Barta's rule for hard-core bosons on an octahedron

The bonds ⟨ij⟩ are 1–2, 1–3, 1–4, 1–5, 2–3, 2–4, 2–6, 3–5, 3–6, 4–5, 4–6, 5–6. N bosons, at most one to a site, have H = Σ [V nᵢnⱼ + t(bᵢ†bⱼ + bⱼ†bᵢ)]. Does Barta's rule, that E₀ ≥ min Hψ/ψ for positive ψ, apply to the lowest level E₀ of the sector named? Enclose that level.
  (a) N = 2; t = 1; V = 3; even under the site swap (1 2)(3 4)(5 6), even under the site swap (1 5)(2 6)(3 4) and even under the site swap (1 6)(2 5)(3 4)
  (b) N = 2; t = 2; V = 1; even under the site swap (1 2)(3 4)(5 6), even under the site swap (1 5)(2 6)(3 4) and even under the site swap (1 6)(2 5)(3 4)
  (c) N = 2; t = 3; V = −1; even under the site swap (1 2)(3 4)(5 6), even under the site swap (1 5)(2 6)(3 4) and even under the site swap (1 6)(2 5)(3 4)

Bounds are rounded outwards (lower ones down, upper ones up). Percentages come from the rounded numbers as printed.

(a) The amplitudes (with their weights) are ψ₁ on 110000 (2), ψ₂ on 101000 (8), ψ₃ on 100010 (2), ψ₄ on 100001 (2), ψ₅ on 001100 (1). The weight w counts the configurations that share an amplitude, up to a sign. H is symmetric for the squared norm Σ wψ², and ⟨H⟩ = Σ wψ(Hψ)/Σ wψ². Now
  (Hψ)₁ = 3ψ₁ + 4ψ₂ + 2ψ₄
  (Hψ)₂ = ψ₁ + 5ψ₂ + ψ₃ + ψ₄ + ψ₅
  (Hψ)₃ = 4ψ₂ + 3ψ₃ + 2ψ₄
  (Hψ)₄ = 2ψ₁ + 4ψ₂ + 2ψ₃
  (Hψ)₅ = 8ψ₂
The rule needs every off-diagonal element of H to be negative or zero. Around ψ₂ → ψ₁ → ψ₄ → ψ₂ the elements are 1, 2, 4. An odd number are positive, and changing the signs of amplitudes keeps the elements' product. So they cannot all be made negative, and the rule does not apply.

For an upper bound, ψ = (−2, −2, −2, 9, 9) has Hψ = (4, 4, 4, −16, −16) and ⟨H⟩ = (−16 − 64 − 16 − 288 − 144)/(8 + 32 + 8 + 162 + 81) = −176/97 ≤ −1.8144. Yet (3, 3, 3, 2, 2) goes to (25, 25, 25, 24, 24), from which the rule would give the false E₀ ≥ 25/3.

Making every off-diagonal element negative can only lower E₀, as replacing ψ by |ψ| shows, and then the rule holds. That matrix maps (6, 4, 6, 11, 9) to (−20, −12, −20, −40, −32), so E₀ ≥ −40/11 ≥ −3.6364. Completing squares keeps the signs:
  ⟨ψ|H + 2|ψ⟩ = 2(4ψ₂ + ψ₅)² + (2/5)(5ψ₁ + 4ψ₂ + 2ψ₄)² + (4/15)(6ψ₂ + 5ψ₃ + 3ψ₄)² + 8ψ₂² + (10/3)ψ₃² ≥ 0,
so E₀ ≥ −2.

Hence −2 ≤ E₀ ≤ −1.8144, a gap of 10% of the trial energy's depth below the best unsymmetrized configuration (at 0). Numerically (uncertified) E₀ ≈ −1.8151, so the lower bound has over 99% of the slack.

(b) Now
  (Hψ)₁ = ψ₁ + 8ψ₂ + 4ψ₄
  (Hψ)₂ = 2ψ₁ + 5ψ₂ + 2ψ₃ + 2ψ₄ + 2ψ₅
  (Hψ)₃ = 8ψ₂ + ψ₃ + 4ψ₄
  (Hψ)₄ = 4ψ₁ + 8ψ₂ + 4ψ₃
  (Hψ)₅ = 16ψ₂
Around ψ₂ → ψ₁ → ψ₄ → ψ₂ the elements are 2, 4, 8, so again the rule does not apply.

For an upper bound, ψ = (6, −3, 6, −4, 8) has Hψ = (−34, 17, −34, 24, −48) and ⟨H⟩ = (−408 − 408 − 408 − 192 − 384)/(72 + 72 + 72 + 32 + 64) = −75/13 ≤ −5.7692. Yet (1, 1, 1, 1, 1) goes to (13, 13, 13, 16, 16), from which the rule would give the false E₀ ≥ 13.

With its off-diagonal elements made negative, H maps (8, 5, 8, 11, 9) to (−76, −47, −76, −104, −80), so E₀ ≥ −19/2 = −9.5. Better,
  ⟨ψ|H + 29/5|ψ⟩ = (1/145)(80ψ₂ + 29ψ₅)² + (4/85)(17ψ₁ + 20ψ₂ + 10ψ₄)² + (4/85)(20ψ₂ + 17ψ₃ + 10ψ₄)² + (6/2635)(−40ψ₂ + 31ψ₄)² + (4368/4495)ψ₂² ≥ 0,
so E₀ ≥ −29/5.

Hence −5.8 ≤ E₀ ≤ −5.7692, a gap of 0.53% of the trial energy's depth below the best unsymmetrized configuration (at 0). Numerically E₀ ≈ −5.7720, so the lower bound has 91% of the slack.

(c) Now
  (Hψ)₁ = −ψ₁ + 12ψ₂ + 6ψ₄
  (Hψ)₂ = 3ψ₁ + 5ψ₂ + 3ψ₃ + 3ψ₄ + 3ψ₅
  (Hψ)₃ = 12ψ₂ − ψ₃ + 6ψ₄
  (Hψ)₄ = 6ψ₁ + 12ψ₂ + 6ψ₃
  (Hψ)₅ = 24ψ₂
Around ψ₂ → ψ₁ → ψ₄ → ψ₂ the elements are 3, 6, 12, so again the rule does not apply.

For an upper bound, ψ = (8, −4, 8, −5, 9) has Hψ = (−86, 40, −86, 48, −96) and ⟨H⟩ = (−1376 − 1280 − 1376 − 480 − 864)/(128 + 128 + 128 + 50 + 81) = −5376/515 ≤ −10.4388. Yet (1, 1, 1, 1, 1) goes to (17, 17, 17, 24, 24), from which the rule would give the false E₀ ≥ 17.

With its off-diagonal elements made negative, H maps (5, 3, 5, 6, 5) to (−77, −48, −77, −96, −72), so E₀ ≥ −16. Better,
  ⟨ψ|H + 21/2|ψ⟩ = (3/14)(16ψ₂ + 7ψ₅)² + (1/19)(19ψ₁ + 24ψ₂ + 12ψ₄)² + (1/19)(24ψ₂ + 19ψ₃ + 12ψ₄)² + (3/703)(−40ψ₂ + 37ψ₄)² + (436/259)ψ₂² ≥ 0,
so E₀ ≥ −21/2.

Hence −10.5 ≤ E₀ ≤ −10.4388, a gap of 0.65% of the trial energy's depth below the best unsymmetrized configuration (at −1). Numerically E₀ ≈ −10.4462, so the lower bound has 88% of the slack.